The saturation field of a Heisenberg magnet on an infinite decorated chain of three sites per cell

Site i has spin sᵢ and spin vector Sᵢ (ħ = 1). H is the sum of h over all shifts of the site numbers by multiples of 3. When −BΣᵢ Sᵢᶻ is added, the fully polarized state is a ground state exactly when B ≥ B*. Enclose B* for
  (a) h = S₁·S₃ + S₁·S₄ + 4S₂·S₃ + 4S₂·S₅ + 2S₂·S₆, with all spins 1/2
  (b) h = S₁·S₃ + S₁·S₄ + S₂·S₃ + 2S₂·S₅ + S₂·S₆, with all spins 1/2
  (c) h = S₁·S₃ + S₁·S₄ + S₂·S₃ + S₂·S₅ + S₂·S₆, with spin 1/2 on sites 1 and 3; 5/2 on site 2
  (d) h = S₁·S₃ + S₁·S₄ + S₂·S₃ + S₂·S₅ + S₂·S₆, with all spins 1/2

Bounds are rounded outwards (lower ones down, upper ones up). Percentages come from the rounded numbers as printed.

(a) Put nᵢ = sᵢ − Sᵢᶻ ≥ 0 and let J be the couplings. Counted from the polarized state, the energy is Σ Jnᵢnⱼ + Σ (B − Σⱼ Jsⱼ)nᵢ plus the transverse exchange. With |A|² = A†A, that exchange is the cross part of W/2, where
  W = |S₁⁺ + S₃⁺|² + |S₁⁺ + S₄⁺|² + (1/2)|S₂⁺ + 4S₃⁺|² + 2|S₂⁺ + S₅⁺|² + 2|S₂⁺ + S₅⁺ + S₆⁺|² + translates.
The rest of W is Σ κᵢSᵢ⁻Sᵢ⁺, and Sᵢ⁻Sᵢ⁺ = nᵢ(2sᵢ + 1 − nᵢ) ≤ 2sᵢnᵢ. Both W and Σ Jnᵢnⱼ are nonnegative and can be dropped. So no number of flips lowers the energy once B ≥ Σⱼ Jsⱼ + κᵢsᵢ at every site:
site | Σⱼ Jsⱼ | κᵢ | field
1 | 3/2 | 1 + 1 + 1 = 3 | 3
2 | 7 | 1/2 + 2 + 2 + 2 + 2 = 17/2 | 45/4
3 | 7/2 | 1 + 8 + 2 = 11 | 9
So B* ≤ 45/4.

One magnon, made by Σ uᵢSᵢ⁻, lowers the energy if B < Σ Jsᵢsⱼ(uᵢ − uⱼ)²/Σ sᵢuᵢ². With u = (0, 6, −1), changing sign from cell to cell,
  B* ≥ [(1/4)·1² + 7² + 12² + (1/2)·5²]/[(1/2)·6² + (1/2)·1²] = 823/74 ≥ 11.1216.

Hence 11.1216 ≤ B* ≤ 11.25, a gap of 1.2% of the lower bound.

(b) Now
  W = |S₁⁺ + S₃⁺|² + |S₁⁺ + S₄⁺|² + |S₂⁺ + S₅⁺|² + |S₂⁺ + S₅⁺ + S₆⁺|² + translates.
It is enough that B reach these fields:
site | Σⱼ Jsⱼ | κᵢ | field
1 | 3/2 | 1 + 1 + 1 = 3 | 3
2 | 3 | 1 + 1 + 1 + 1 = 4 | 5
3 | 3/2 | 1 + 1 = 2 | 5/2
So B* ≤ 5.

With u = (0, 1, 0), changing sign from cell to cell,
  B* ≥ [(1/2)·1² + (1/2)·2²]/[(1/2)·1²] = 5. The bounds meet, so B* = 5.

(c) Now
  W = |S₁⁺ + S₃⁺|² + |S₁⁺ + S₄⁺|² + |S₂⁺ + S₅⁺ + S₆⁺|² + translates.
It is enough that B reach these fields:
site | Σⱼ Jsⱼ | κᵢ | field
1 | 3/2 | 1 + 1 + 1 = 3 | 3
2 | 6 | 1 + 1 = 2 | 11
3 | 11/2 | 1 + 1 = 2 | 13/2
So B* ≤ 11.

With u = (0, 1, 0), changing sign from cell to cell,
  B* ≥ [(5/2)·1² + (25/4)·2²]/[(5/2)·1²] = 11. The bounds meet, so B* = 11.

(d) Now
  W = |S₁⁺ + S₃⁺|² + |S₁⁺ + S₄⁺|² + |S₂⁺ + S₅⁺ + S₆⁺|² + translates.
It is enough that B reach these fields:
site | Σⱼ Jsⱼ | κᵢ | field
1 | 3/2 | 1 + 1 + 1 = 3 | 3
2 | 2 | 1 + 1 = 2 | 3
3 | 3/2 | 1 + 1 = 2 | 5/2
So B* ≤ 3.

With u = (0, 1, 0), changing sign from cell to cell,
  B* ≥ [(1/2)·1² + (1/4)·2²]/[(1/2)·1²] = 3. The bounds meet, so B* = 3.